Weighted cluster bounds for the two-orbital Hubbard model on the dimerized chain at n = 4/3

Spin-½ electrons move on an infinite one-dimensional lattice with sites A and B in each cell. Each site i also has a second orbital, labelled i′. Each cell's bonds, with the far end's cell offset in brackets, are of two types:
  α (strong): A–B, with t = 1, t′ = 0.5
  β (weak): B–A(1), with t = 0.3, t′ = 0.15
Each site has two bonds.

  H = Σ_bonds [−t T_ij − t′ T_i′j′] + Σ_sites [U d_i + U₂ d_i′ + ε′ n_i′ + U′ n_i n_i′],

with T_ij = Σ_σ (c†_iσ c_jσ + h.c.), n_i = n_i↑ + n_i↓ and d_i = n_i↑ n_i↓. Here U = 4, U₂ = 4, ε′ = 1 and U′ = 4. There are n = 4/3 electrons per site, or 8/3 per cell, and e is the ground-state energy per site. How well do clusters of 2 to 4 sites bound e from below?

Bounds are rounded outwards (lower ones down, upper ones up), and levels are rounded down unless marked “about”. Unless stated otherwise, gaps and percentages come from the printed numbers.

Single bonds. Sharing each site's terms equally among its bonds writes H − μ Σ (n_i + n_i′), with μ = 3.7, as a sum of two-site operators h.
  α, 1 per cell: h = −T_12 − 0.5 T_1′2′ + 2(d_1 + d_1′ + d_2 + d_2′) + 2(n_1 n_1′ + n_2 n_2′) − 1.35(n_1′ + n_2′) − 1.85(n_1 + n_2). With N = 0 to 8 electrons the lowest levels are 0, −2.85, −2.7 − √5 ≥ −4.9361, −5.0689, −4.2695, −1.8343, 2.9 − √2 ≥ 1.4857, 6.05 and 11.2.
  β, 1 per cell: h = −0.3 T_12 − 0.15 T_1′2′ + 2(d_1 + d_1′ + d_2 + d_2′) + 2(n_1 n_1′ + n_2 n_2′) − 1.35(n_1′ + n_2′) − 1.85(n_1 + n_2). The levels are 0, −2.15, −2.7 − 0.2√34 ≥ −3.8662, −3.85, −3.4, −0.9, 2.9 − 0.1√109 ≥ 1.8559, 6.4 and 11.2.
A cell has ⟨Σ (n_i + n_i′)⟩ = 8/3, so e ≥ [−5.0689 − 3.8662 + 3.7 × 8/3]/2 ≥ 0.4657.

Upper bounds come from trial states. Uncorrelated sites, filled at random so as to minimize just the on-site terms, have energy 4/3. A Hartree–Fock state in a tripled cell (local spins up to 0.41, hardly any net spin, densities that differ by up to 0.45 on equivalent sites) gives e ≤ 0.8888. Matrix-product states of bond dimension 16, 40 and 100 give e ≤ 0.8001, 0.7986 and 0.7984. A gap is the distance from a lower bound to 0.7984, relative to the energy 4/3 − 0.7984 ≈ 0.5349 gained over the uncorrelated sites.

Anderson's clusters. Averaging a ground state over the lattice's symmetries keeps its energy and gives equivalent terms equal means. All sites are equivalent. So if a cluster operator h has the same total coefficient, for each type of term, as one cell of H − μ Σ (n_i + n_i′), then 2e − (8/3)μ = ⟨h⟩, which is at least the lowest level λ of h over all sectors of particle number and Sᶻ. Each bound has its own best μ, and a cluster's means refer to a mixture of the lowest states of h with the right density. The table gives the lower bound on e when each total is shared equally, and when the shares are optimized. Sites are named by position, so B1 is site B of cell 1.
row | sites | bonds | largest sector | equal weights | optimized | gap | seconds
(a) | A0 B0 A1 | 1α 1β | 400 | 0.6583 | 0.7082 | 17% | 0.4
(b) | A0 B0 A1 B1 | 2α 1β | 4900 | 0.7726 | 0.7763 | 4.1% | 6

Number the sites as listed, from 1. Row (a) has bonds α 12, β 23. In its certificate, at μ = 3.95, h is the sum over rows of the coefficient times the average of the operators.
operators | equal share | mean at equal shares (uncertified) | optimized coefficient, rounded
d_i, total 8:
  d_1 | 1/3 | 0.20 | 3.3
  d_2 | 1/3 | 0.20 | 4.72
  d_3 | 1/3 | 0.02 | −0.02
d_i′, total 8:
  d_1′ | 1/3 | 0.00 | 2.72
  d_2′ | 1/3 | 0.00 | 2.64
  d_3′ | 1/3 | 0.00 | 2.64
n_i n_i′, total 8:
  n_1 n_1′ | 1/3 | 0.32 | 4.19
  n_2 n_2′ | 1/3 | 0.33 | 3.24
  n_3 n_3′ | 1/3 | 0.01 | 0.57
n_i′, total −5.9:
  n_1′ | 1/3 | 0.49 | −2.98
  n_2′ | 1/3 | 0.50 | −2.91
  n_3′ | 1/3 | 0.01 | −0.01
n_i, total −7.9:
  n_1 | 1/3 | 0.99 | −3.25
  n_2 | 1/3 | 0.99 | −4.64
  n_3 | 1/3 | 1.02 | −0.01
The terms that leave no choice add −T_12 − 0.5 T_1′2′ − 0.3 T_23 − 0.15 T_2′3′.
With 0, 1, 2, … electrons the lowest levels are about 0.00, −5.18, −8.75, −9.115, −9.117, −9.109, −8.49, −7.36, −4.17, −0.35, 4.33, 11.53, 20.40. The proved minimum gives e ≥ [−9.1169 + 3.95 × 8/3]/2 ≥ 0.7082. Equal weights let ⟨n_2′⟩ exceed ⟨n_3′⟩ by 0.49, and the optimum brings both to about 0.00.

Reweighting (a) gains 0.0499, or 36% of its gap at equal weights. By the unrounded bounds of separate runs, reweighting only n_i′ with n_i gives 32% of that gain, only n_i n_i′ gives 9% and only d_i with d_i′ gives 4%. Reweighting all but n_i′ with n_i gives 25%, all but n_i n_i′ gives 61% and all but d_i with d_i′ gives 32%.

The gap 0.0902 of (a) splits among the terms of H by the difference of their uncertified means:
term | coefficient per site | mean in the bound | in the best trial state | part of the gap
T_ij on α bonds | −0.5 | 1.1446 | 1.1137 | 0.015
T_ij on β bonds | −0.15 | 1.1446 | 0.5872 | 0.084
d_i | 4 | 0.3631 | 0.3608 | −0.009
Five smaller terms, not listed, make up next to nothing.

Result: 0.7763 ≤ e ≤ 0.7984, a gap of 4.1%. The lower bound comes from row (b), by a separate certificate that is not shown. The best mean-field energy found, 0.8888, is too high by 0.0904 to 0.1125.